Sums of squares for a spin-½ chain with XX, XZ, ZX and X terms

Each site n ∈ ℤ has a spin ½, with Pauli matrices Xₙ, Yₙ, Zₙ, and

H = Σₙ [−XₙXₙ₊₁ + 0.5 (XₙZₙ₊₁ + ZₙXₙ₊₁) − 0.5 Xₙ].

Bound the ground-state energy per site, e, by writing H as a constant plus squares.

Bounds are rounded outwards (lower ones down, upper ones up). Gaps come from the printed numbers.

Term by term, e ≥ −2.5. Anticommuting terms do better, with a term shared among its translates where that helps: (0.5X₁Z₂ − 0.5X₂)² = 0.5 and (−X₁X₂ + 0.25Z₁X₂ + 0.25Z₂X₃)² = 1.125, so e ≥ −√0.5 − √1.125 ≥ −1.768.

A square A†A has a nonnegative mean, and a Pauli string's lies in [−1, 1]. Write ≃ for equality once summed over translates.
A = 2X₂ + 10Z₂ + 2X₃ − 9iX₁Y₂ + 3iZ₁Y₂ has A†A = 198 − 180X₁X₂ + 36X₁Z₂ + 60Z₁X₂ − 12Z₁Z₂ + 8X₂X₃ + 40Z₂X₃ ≃ 198 − 172X₁X₂ + 36X₁Z₂ + 100Z₁X₂ − 12Z₁Z₂.
B = 9 − 12X₂ + 2X₃ + 5iX₁Y₂ + iZ₁Y₂ has B†B = 255 − 216X₂ + 36X₃ + 120X₁Z₂ + 24Z₁Z₂ − 48X₂X₃ ≃ 255 − 180X₁ − 48X₁X₂ + 120X₁Z₂ + 24Z₁Z₂.
The summand of H is then ≃ 0.005 A†A + 0.00267 B†B − 1.67085 − 0.0194 X₁ − 0.01184 X₁X₂ − 0.0004 X₁Z₂ − 0.00408 Z₁Z₂, so e ≥ −1.67085 − 0.0194 − 0.01184 − 0.0004 − 0.00408 = −1.70657.

A better choice:
C = 11 − 5X₂ − 5X₁X₂ + 2X₁Z₂ + 2Z₁X₂ + 2Z₂X₃ has C†C = 183 + 50X₁ − 20Z₁ − 110X₂ − 110X₁X₂ + 44X₁Z₂ + 8Y₁Y₂ + 44Z₁X₂ + 44Z₂X₃ + 8X₁X₃ ≃ 183 − 60X₁ − 20Z₁ − 110X₁X₂ + 44X₁Z₂ + 8Y₁Y₂ + 88Z₁X₂ + 8X₁X₃.
D = 5 + 8iY₂ − 6X₃ + X₂X₃ + 2X₂Z₃ − 9Z₂X₃ + 3Z₂Z₃ − 3X₁X₃ has D†D = 229 + 36X₁ − 12X₂ + 108Z₂ − 60X₃ − 6X₁X₂ + 54X₁Z₂ − 134X₂X₃ + 68X₂Z₃ − 42Y₂Y₃ − 106Z₂X₃ − 2Z₂Z₃ − 30X₁X₃ ≃ 229 − 36X₁ + 108Z₁ − 140X₁X₂ + 122X₁Z₂ − 42Y₁Y₂ − 106Z₁X₂ − 2Z₁Z₂ − 30X₁X₃.
The summand of H is then ≃ 0.00734 C†C + 0.00138 D†D − 1.65924 − 0.00992 X₁ − 0.00224 Z₁ + 0.0006 X₁X₂ + 0.00868 X₁Z₂ − 0.00076 Y₁Y₂ + 0.00036 Z₁X₂ + 0.00276 Z₁Z₂ − 0.01732 X₁X₃, so e ≥ −1.70188, after subtracting the sizes of the leftover strings.

Matrix-product states of bond dimension χ give e ≤ −1.680746 (χ = 2) and −1.680748 (χ = 4 to 32). From its unrounded means, the best has ⟨C†C⟩ = 0.30 and ⟨D†D⟩ = 1.8. With their weights these contribute 0.0022 + 0.0025 = 0.0047 to its excess of about 0.0211 over −1.70188, and the leftover strings the rest. The best product state found has −1.674609, which puts the correlation energy at about 0.006139. Gaps to −1.680748 below are fractions of that.

A semidefinite program finds the best squares built from all strings, of limited length, in a window of sites, with leftover terms of H bounded by their size:

most factors | most sites spanned | window | strings | e ≥ | gap | time
1 | 1 | 4 | 13 | −1.699 | 297% | 0.02 s
1 | 1 | 12 | 37 | −1.698 | 281% | 0.03 s
2 | 2 | 4 | 40 | −1.680786 | 0.62% | 0.03 s
2 | 2 | 10 | 112 | −1.680752 | 0.065% | 0.4 s

So −1.680752 ≤ e ≤ −1.680748. The lower bound comes from the row (2, 2, 10), by a separate certificate that is not printed.

uncertified mean | best row's optimum | trial state
XₙXₙ₊₁ | 0.880 | 0.880
XₙZₙ₊₁ | −0.330 | −0.330
ZₙXₙ₊₁ | −0.330 | −0.330
Xₙ | 0.940 | 0.940
Zₙ | −0.330 | −0.330
YₙYₙ₊₁ | 0.060 | 0.060
ZₙZₙ₊₁ | 0.055 | 0.055
XₙXₙ₊₂ | 0.884 | 0.884